A sum of squares for spinless fermions on a graph of five sites and seven bonds

The c are fermion operators, and n = c†c. There are N particles. Enclose the lowest eigenvalue E₀ of
  (a) H = 2n₁n₂ + 2n₁n₃ + 2n₁n₄ + 2n₂n₃ + 2n₂n₄ + 2n₃n₄ + 4n₄n₅ + (2c†₁c₂ + 2c†₁c₃ − c†₁c₄ + 2c†₂c₃ − c†₂c₄ − c†₃c₄ + 2c†₄c₅ + h.c.); N = 3
  (b) H = n₁n₂ + n₁n₃ + n₁n₄ + n₂n₃ + n₂n₄ + n₃n₄ + 4n₄n₅ − (c†₁c₂ + c†₁c₃ + c†₁c₄ + c†₂c₃ + c†₂c₄ + c†₃c₄ − 2c†₄c₅ + h.c.); N = 2

Bounds are rounded outwards (lower ones down, upper ones up). Unless stated otherwise, percentages come from the rounded numbers as printed.

(a) The aim is to write the energy as a constant plus squares A†A, whose means cannot be negative. H is unchanged by complex conjugation and the site permutations (1 2 3) and (1 2). Average the ground state over the group that these generate, and write ≃ between operators that then have equal means. Then H ≃ 12c†₁c₂ − 6c†₁c₄ + 4c†₄c₅ + 6n₁n₂ + 6n₁n₄ + 4n₄n₅. Take
  A₁ = 2c₁ + 2c₂ + 2c₃ − c₄
    A₁†A₁ = 4n₁ + 4n₂ + 4n₃ + n₄ + (4c†₁c₂ + 4c†₁c₃ − 2c†₁c₄ + 4c†₂c₃ − 2c†₂c₄ − 2c†₃c₄ + h.c.) ≃ 12n₁ + n₄ + 24c†₁c₂ − 12c†₁c₄
  A₂ = 3c†₄ − 3c†₅ − n₁c†₄ − n₂c†₄ − n₃c†₄ + n₄c†₅
    A₂†A₂ = 18 − 5n₁ − 5n₂ − 5n₃ − 14n₄ − 9n₅ + 2n₁n₂ + 2n₁n₃ + 5n₁n₄ + 2n₂n₃ + 5n₂n₄ + 5n₃n₄ + 5n₄n₅ − 2n₁n₂n₄ − 2n₁n₃n₄ − 2n₂n₃n₄ + (6c†₄c₅ − 2n₁c†₄c₅ − 2n₂c†₄c₅ − 2n₃c†₄c₅ + h.c.) ≃ 18 − 15n₁ − 14n₄ − 9n₅ + 12c†₄c₅ + 6n₁n₂ + 15n₁n₄ + 5n₄n₅ − 12n₁c†₄c₅ − 6n₁n₂n₄
  A₃ = 2c†₁ − n₂c†₁ − n₃c†₁
    A₃†A₃ = 4 − 4n₁ − 3n₂ − 3n₃ + 3n₁n₂ + 3n₁n₃ + 2n₂n₃ − 2n₁n₂n₃ ≃ 4 − 10n₁ + 8n₁n₂ − 2n₁n₂n₃
  A₄ = 7n₄ + 6c†₄c₅ + 3n₁n₄ + 3n₂n₄ + 3n₃n₄
    A₄†A₄ = 49n₄ + 36n₅ + 51n₁n₄ + 51n₂n₄ + 51n₃n₄ − 36n₄n₅ + 18n₁n₂n₄ + 18n₁n₃n₄ + 18n₂n₃n₄ + (42c†₄c₅ + 18n₁c†₄c₅ + 18n₂c†₄c₅ + 18n₃c†₄c₅ + h.c.) ≃ 49n₄ + 36n₅ + 84c†₄c₅ + 153n₁n₄ − 36n₄n₅ + 108n₁c†₄c₅ + 54n₁n₂n₄
  (Σn − 3) ≃ −3 + 3n₁ + n₄ + n₅, whose mean is 0
Let W = 24A₁†A₁ + 9A₂†A₂ + 29A₃†A₃ + A₄†A₄ + 46(Σn − 3), and compare it with the energy term by term:
operator | coefficient in W | in 48H
c†₁c₂ | 24·24 = 576 | 576
c†₁c₄ | 24·(−12) = −288 | −288
c†₄c₅ | 9·12 + 84 = 192 | 192
n₁n₂ | 9·6 + 29·8 = 286 | 288
n₁n₄ | 9·15 + 153 = 288 | 288
n₄n₅ | 9·5 − 36 = 9 | 192
n₁ | 24·12 + 9·(−15) + 29·(−10) + 46·3 = 1 | 0
n₄ | 24 + 9·(−14) + 49 + 46 = −7 | 0
n₅ | 9·(−9) + 36 + 46 = 1 | 0
n₁c†₄c₅ | 9·(−12) + 108 = 0 | 0
n₁n₂n₄ | 9·(−6) + 54 = 0 | 0
n₁n₂n₃ | 29·(−2) = −58 | 0
1 | 9·18 + 29·4 + 46·(−3) = 140 | 0
So 48H ≃ W − 140 − n₁ + 7n₄ − n₅ + 2n₁n₂ + 183n₄n₅ + 58n₁n₂n₃. As ⟨W⟩ ≥ 0 and products of n's have means in [0, 1] and the other terms in [−½, ½], E₀ ≥ (−140 − 1 − 1)/48 = −71/24 ≥ −2.9584.

For an upper bound, take the state (unnormalized; a ket lists its sites' occupations, and its own creation operators stand in the order of those sites):
  |11100⟩ + 3|11010⟩ − 7|11001⟩ − 3|10110⟩ + 7|10101⟩ + 3|01110⟩ − 7|01101⟩ on sites 1, 2, 3, 4 and 5, with ⟨c†₁c₂⟩ = ⟨c†₁c₃⟩ = ⟨c†₂c₃⟩ = −58/175, ⟨c†₁c₄⟩ = ⟨c†₂c₄⟩ = ⟨c†₃c₄⟩ = 3/175, ⟨c†₄c₅⟩ = −9/25, ⟨n₁n₂⟩ = ⟨n₁n₃⟩ = ⟨n₂n₃⟩ = 59/175, ⟨n₁n₄⟩ = ⟨n₂n₄⟩ = ⟨n₃n₄⟩ = 18/175, ⟨n₄n₅⟩ = 0
This gives 12·(−58/175) − 6·(3/175) + 4·(−9/25) = −138/25 from the hopping and 6·(59/175) + 6·(18/175) = 66/25 from the interaction. So ⟨H⟩ = −2.88.

Hence −2.9584 ≤ E₀ ≤ −2.88, a gap of 1.4% of the energy that the trial state gains by hopping (5.52). Numerically (uncertified) E₀ ≈ −2.8805, so the lower bound has over 99% of the slack. Of the unrounded lower bound's slack in the ground state, in shares rounded to add up, the squares in turn hold 11%, 16%, 0%, 2%, and the leftover terms 71%.

(b) Average as before. Then H ≃ −6c†₁c₂ − 6c†₁c₄ + 4c†₄c₅ + 3n₁n₂ + 3n₁n₄ + 4n₄n₅. Take
  A₁ = 4c₂ − 8c₃ + 10c₄ + 7c₅ + 4n₂c₃ − 4n₃c₂ + 3n₄c₂ − 3n₄c₃
    A₁†A₁ = 16n₂ + 64n₃ + 100n₄ + 49n₅ − 64n₂n₃ + 33n₂n₄ + 57n₃n₄ − 48n₂n₃n₄ − (32c†₂c₃ − 40c†₂c₄ − 28c†₂c₅ + 80c†₃c₄ + 56c†₃c₅ − 70c†₄c₅ − 40n₂c†₃c₄ − 28n₂c†₃c₅ + 40n₃c†₂c₄ + 28n₃c†₂c₅ + 45n₄c†₂c₃ − 21n₄c†₂c₅ + 21n₄c†₃c₅ + h.c.) ≃ 80n₁ + 100n₄ + 49n₅ − 64c†₁c₂ − 80c†₁c₄ − 56c†₁c₅ + 140c†₄c₅ − 64n₁n₂ + 90n₁n₄ − 90n₄c†₁c₂ − 48n₁n₂n₄
  A₂ = 3c†₁ + 3c†₂ + 3c†₃ + 6c†₄ − 2c†₅ − 3n₅c†₄
    A₂†A₂ = 67 − 9n₁ − 9n₂ − 9n₃ − 36n₄ − 31n₅ + 27n₄n₅ − (9c†₁c₂ + 9c†₁c₃ + 18c†₁c₄ − 6c†₁c₅ + 9c†₂c₃ + 18c†₂c₄ − 6c†₂c₅ + 18c†₃c₄ − 6c†₃c₅ − 6c†₄c₅ − 9n₅c†₁c₄ − 9n₅c†₂c₄ − 9n₅c†₃c₄ + h.c.) ≃ 67 − 27n₁ − 36n₄ − 31n₅ − 54c†₁c₂ − 108c†₁c₄ + 36c†₁c₅ + 12c†₄c₅ + 27n₄n₅ + 54n₅c†₁c₄
  A₃ = 2c†₄c₂ − 5n₄n₅
    A₃†A₃ = 4n₂ − 4n₂n₄ + 25n₄n₅ − (10n₅c†₂c₄ + h.c.) ≃ 4n₁ − 4n₁n₄ + 25n₄n₅ − 20n₅c†₁c₄
  A₄ = c†₁c†₄ + c†₂c†₄ + c†₃c†₄ (a Q condition, as squares of pairs c†c† are called)
    A₄†A₄ = 3 − n₁ − n₂ − n₃ − 3n₄ + n₁n₄ + n₂n₄ + n₃n₄ − (c†₁c₂ + c†₁c₃ + c†₂c₃ − n₄c†₁c₂ − n₄c†₁c₃ − n₄c†₂c₃ + h.c.) ≃ 3 − 3n₁ − 3n₄ − 6c†₁c₂ + 3n₁n₄ + 6n₄c†₁c₂
  (Σn − 2) ≃ −2 + 3n₁ + n₄ + n₅, whose mean is 0
Let W = 2A₁†A₁ + 3A₂†A₂ + 8A₃†A₃ + 30A₄†A₄ − 7(Σn − 2):
operator | in W | in 80H
c†₁c₂ | 2·(−64) + 3·(−54) + 30·(−6) = −470 | −480
c†₁c₄ | 2·(−80) + 3·(−108) = −484 | −480
c†₄c₅ | 2·140 + 3·12 = 316 | 320
n₁n₂ | 2·(−64) = −128 | 240
n₁n₄ | 2·90 + 8·(−4) + 30·3 = 238 | 240
n₄n₅ | 3·27 + 8·25 = 281 | 320
n₁ | 2·80 + 3·(−27) + 8·4 + 30·(−3) − 7·3 = 0 | 0
c†₁c₅ | 2·(−56) + 3·36 = −4 | 0
n₄c†₁c₂ | 2·(−90) + 30·6 = 0 | 0
n₄ | 2·100 + 3·(−36) + 30·(−3) − 7 = −5 | 0
n₅ | 2·49 + 3·(−31) − 7 = −2 | 0
n₁n₂n₄ | 2·(−48) = −96 | 0
n₅c†₁c₄ | 3·54 + 8·(−20) = 2 | 0
1 | 3·67 + 30·3 − 7·(−2) = 305 | 0
So 80H ≃ W − 305 + 5n₄ + 2n₅ − 10c†₁c₂ + 4c†₁c₄ + 4c†₁c₅ + 4c†₄c₅ + 368n₁n₂ + 2n₁n₄ + 39n₄n₅ − 2n₅c†₁c₄ + 96n₁n₂n₄. Thus E₀ ≥ (−305 − 5 − 2 − 2 − 2 − 1)/80 = −3.9625.

For an upper bound, take the state:
  2|10010⟩ − 3|10001⟩ + 2|01010⟩ − 3|01001⟩ + 2|00110⟩ − 3|00101⟩ − |00011⟩ on sites 1, 2, 3, 4 and 5, with ⟨c†₁c₂⟩ = ⟨c†₁c₃⟩ = ⟨c†₂c₃⟩ = 13/40, ⟨c†₁c₄⟩ = ⟨c†₂c₄⟩ = ⟨c†₃c₄⟩ = 3/40, ⟨c†₄c₅⟩ = −9/20, ⟨n₁n₂⟩ = ⟨n₁n₃⟩ = ⟨n₂n₃⟩ = 0, ⟨n₁n₄⟩ = ⟨n₂n₄⟩ = ⟨n₃n₄⟩ = 1/10, ⟨n₄n₅⟩ = 1/40
This gives −6·(13/40) − 6·(3/40) + 4·(−9/20) = −21/5 from the hopping and 3·(1/10) + 4·(1/40) = 2/5 from the interaction. So ⟨H⟩ = −19/5 = −3.8.

Hence −3.9625 ≤ E₀ ≤ −3.8, a gap of 3.9% of the energy that the trial state gains by hopping (4.2). Numerically E₀ ≈ −3.8085, so the lower bound has 95% of the slack. The squares hold under 1%, 3%, under 1%, 0%, and the leftover terms 97%.